Ising square pyramid of five spins with a staggered mode

With Pauli matrices X, Y, Z, and no cut-off on the quanta, whose energy is the unit,
H = h + a†a + gV(a + a†), g = 0.3,
h = 0.25(X₁ + X₂ + X₃ + X₄ + X₅) − 0.25(Z₁Z₂ + Z₁Z₃ + Z₁Z₄ + Z₁Z₅ + Z₂Z₃ + Z₂Z₅ + Z₃Z₄ + Z₄Z₅),
V = Z₁ − Z₂ − Z₃ − Z₄ − Z₅.
Enclose the lowest energy E.

Bounds are rounded outwards (lower ones down, upper ones up). Gaps come from the printed numbers.

h has the lowest level −2.207. With |A|² = A†A, dropping |a + gV|² leaves h − 0.09V² ≥ −3.026, where
V² = 5 − 2(Z₁Z₂ + Z₁Z₃ + Z₁Z₄ + Z₁Z₅ − Z₂Z₃ − Z₂Z₄ − Z₂Z₅ − Z₃Z₄ − Z₃Z₅ − Z₄Z₅).
The bound ignores the commutators
C = [h, V] = −0.5i(Y₁ − Y₂ − Y₃ − Y₄ − Y₅),
D = [V, C] = −X₁ − X₂ − X₃ − X₄ − X₅,
C†C = 1.25 − 0.5(Y₁Y₂ + Y₁Y₃ + Y₁Y₄ + Y₁Y₅ − Y₂Y₃ − Y₂Y₄ − Y₂Y₅ − Y₃Y₄ − Y₃Y₅ − Y₄Y₅).

Eigenstates have ⟨[H, Va]⟩ = ⟨(C − V)a − gV²⟩ = 0. Adding cg times this and its adjoint turns the square into |a + g(1 − c)V − gcC|², and leaves h − g²[(1 + c²)V² − c(1 − c)D + c²C†C]. Its lowest level, a lower bound on E for any c, is at least −3.024 at c = 0.02, −3.023 at 0.03, −3.022 at 0.05, −3.023 at 0.1 and −3.031 at 0.15 (near the best of eleven values tried, 8 ms in all). For c = 0.05 the operator is
h − 0.090225V² + 0.004275D − 0.000225C†C = −0.45140625 + 0.245725(X₁ + X₂ + X₃ + X₄ + X₅) + 0.0001125(Y₁Y₂ + Y₁Y₃ + Y₁Y₄ + Y₁Y₅ − Y₂Y₃ − Y₂Y₄ − Y₂Y₅ − Y₃Y₄ − Y₃Y₅ − Y₄Y₅) − 0.06955(Z₁Z₂ + Z₁Z₃ + Z₁Z₄ + Z₁Z₅) − 0.43045(Z₂Z₃ + Z₂Z₅ + Z₃Z₄ + Z₄Z₅) − 0.18045(Z₂Z₄ + Z₃Z₅).

The adiabatic bound works with the coordinate q = (a + a†)/2 instead. The zero-point energy of an oscillator of frequency κ gives a†a ≥ (1 − κ²)q² − (1 − κ)/2, and what is left can be minimized at each q. The lowest level of h + 0.6qV is concave in q, so it lies above its chords, and its slope is at most 3 in size. At q = 0, ±0.25, …, ±1.75 it is at least −2.208, −2.627, −3.065, −3.511, −3.968, −4.443, −4.956, −5.541. With κ = 0.25 the worst piece is −2.14 − 1.828q + 0.9375q² − 0.375, at q ≈ 0.975, so E ≥ −3.407. A finer and wider grid gives −3.406 at κ = 0.25, and a coherent state at q = 0.9375 gives E ≤ −2.973.

Ritz gives −2.701 with 1 quantum, −2.887 with 2, −2.982 with 4 and −2.993736 with 8. From below, E ≥ x if every 32×32 pivot Fₙ = h + n − x − (n + 1)g²VFₙ₊₁⁻¹V is positive, where a completed square shows Fₙ ≥ n/2 for large n. With that and Ritz at 22 quanta, E is in [−2.9937935, −2.9937934] (40 ms). Relative to the shift from h's level (≈ 0.787) the gaps are 4.1% (square), 3.6% (commutator) and 52% (adiabatic).

uncertified means | h | V² | D | C†C
lowest level at c = 0 | −2.07 | 10.62 | 1.69 | 1.13
at c = 0.05 | −2.07 | 10.61 | 1.66 | 1.13
Ritz state, with ⟨a†a⟩ ≈ 0.89 | −2.08 | 10.32 | 1.43 | 1.26

As g varies, with the lower bounds on the left:
g | square | commutator (c) | adiabatic (κ) | E | coherent state
0.075 | −2.255 | −2.254 (0.1) | −2.425 (0.8) | [−2.252, −2.251] | −2.244
0.15 | −2.398 | −2.397 (0.05) | −2.688 (0.6) | [−2.390, −2.389] | −2.380
0.225 | −2.646 | −2.643 (0.05) | −3.005 (0.4) | [−2.630, −2.629] | −2.619
0.3 | −3.026 | −3.022 (0.05) | −3.406 (0.25) | [−2.994, −2.993] | −2.973
0.45 | −5.180 | −5.178 (0.02) | −5.636 (0.05) | [−5.155, −5.154] | −5.147
0.6 | −9.057 | −9.056 (0.01) | −9.542 (0.05) | [−9.046, −9.045] | −9.044